The magnetization curve of the spin-3/2 Heisenberg asymmetric sawtooth chain

Each cell n ∈ ℤ has spins aₙ and bₙ of length 3/2 (ħ = 1), and

H = H₀ − h Sᶻ_total, with H₀ = Σₙ [−aₙ·bₙ + 1.5 bₙ·aₙ₊₁ + aₙ·aₙ₊₁].

Bound M, the ground state's Sᶻ per cell, for h ≥ 0.

Bounds on energies, M and h are rounded outwards (lower ones down, upper ones up). Widths come from the printed bounds.

Let e(h) be the ground-state energy per cell. At h = 6, the translates of

K = −a₁·b₁ + 1.5 b₁·a₂ + a₁·a₂ − aᶻ₁ − 5 aᶻ₂ − 6 bᶻ₁

add up to H. The lowest sectors of K begin at −15.456 for total Sᶻ = 3/2 (10 states), −16.31501 for 5/2 (6), −16.054 for 7/2 (3) and −14.625 for 9/2 (1). So e(6) ≥ −16.316.

Below, L ≤ e comes in the same way from clusters of up to six spins, with optimized weights. These are separate certificates, which are not printed, and L(6) = −15.953 improves on the bound from K. A matrix-product state with ⟨H₀⟩ ≤ ε and magnetization m (both rounded safely) gives e ≤ U = ε − hm, rounded up. Reversing all spins shows that M ≥ 0 for h > 0. A ground state at h is a trial state at h′, so (h′ − h)M ≤ U(h) − L(h′), and the best h′ on each side gives the last column. A cluster certificate proves M = 3 for h > 8.553.

h | ε | m | U | L | proved M
0 | −8.9705 | 0 | −8.9705 | −9.153 | within ±0.40
0.75 | −8.8618 | 0.2691 | −9.0636 | −9.265 | 0 to 0.72
1.5 | −8.504 | 0.5869 | −9.3843 | −9.602 | 0.15 to 1.04
2.25 | −7.9253 | 0.8961 | −9.9415 | −10.162 | 0.45 to 1.33
3 | −7.1706 | 1.1842 | −10.7232 | −10.938 | 0.74 to 1.60
3.75 | −6.272 | 1.4508 | −11.7125 | −11.922 | 1.03 to 1.83
4.5 | −5.2459 | 1.6998 | −12.895 | −13.11 | 1.30 to 2.04
5.25 | −4.0973 | 1.9355 | −14.2586 | −14.451 | 1.55 to 2.26
6 | −2.823 | 2.1621 | −15.7956 | −15.953 | 1.79 to 2.46
6.75 | −1.4133 | 2.3833 | −17.5005 | −17.663 | 2.06 to 2.64
7.5 | 0.1519 | 2.603 | −19.3706 | −19.476 | 2.27 to 2.81
8.25 | 1.9566 | 2.8319 | −21.4065 | −21.476 | 2.57 to 2.96
9 | 3.375 | 3 | −23.625 | −23.625 | 3

The trial magnetization rises at every step of this grid until it saturates.

At h = 4.5, the rows 3 and 6 give (−10.938 + 12.895)/1.5 ≤ M ≤ (−12.895 + 15.953)/1.5. That interval depends on the cluster (a run of sites in the order a₁, b₁, a₂, …) as follows. The row a₁b₁a₂ beats the −16.316 of K on the same cluster, because K has simple weights in place of the optimal ones.

best of up to three clusters of each length, by the sum of both L | L(3) | L(6) | M(4.5) | width, as a part of saturation | time
a₁b₁a₂ | −11.622 | −16.308 | 0.84 to 2.28 | 48% | 0.09 s
b₁…a₃ | −11.315 | −16.234 | 1.05 to 2.23 | 39% | 0.1 s
a₁…a₃ | −11.018 | −15.979 | 1.25 to 2.06 | 27% | 0.6 s
first table (up to 6 spins) | −10.938 | −15.953 | 1.30 to 2.04 | 25% | 1 s

The rounded table can't prove an exactly flat plateau, but it limits how wide one can be. A state of magnetization M has ⟨H₀⟩ ≥ L + hM for every row of the first table. To be a ground state it must lie at or below every trial energy, which is possible only between the fields listed here for chosen values of M.

M | ⟨H₀⟩ ≥ | lowest h | highest h
0 | −9.153 | 0 | (−8.8618 + 9.153)/0.2691 ≤ 1.09
1 | −7.912 | (−7.912 + 8.504)/(1 − 0.5869) ≥ 1.43 | (−6.272 + 7.912)/(1.4508 − 1) ≤ 3.64
2 | −3.951 | (−3.951 + 5.2459)/(2 − 1.6998) ≥ 4.31 | (−1.4133 + 3.951)/(2.3833 − 2) ≤ 6.63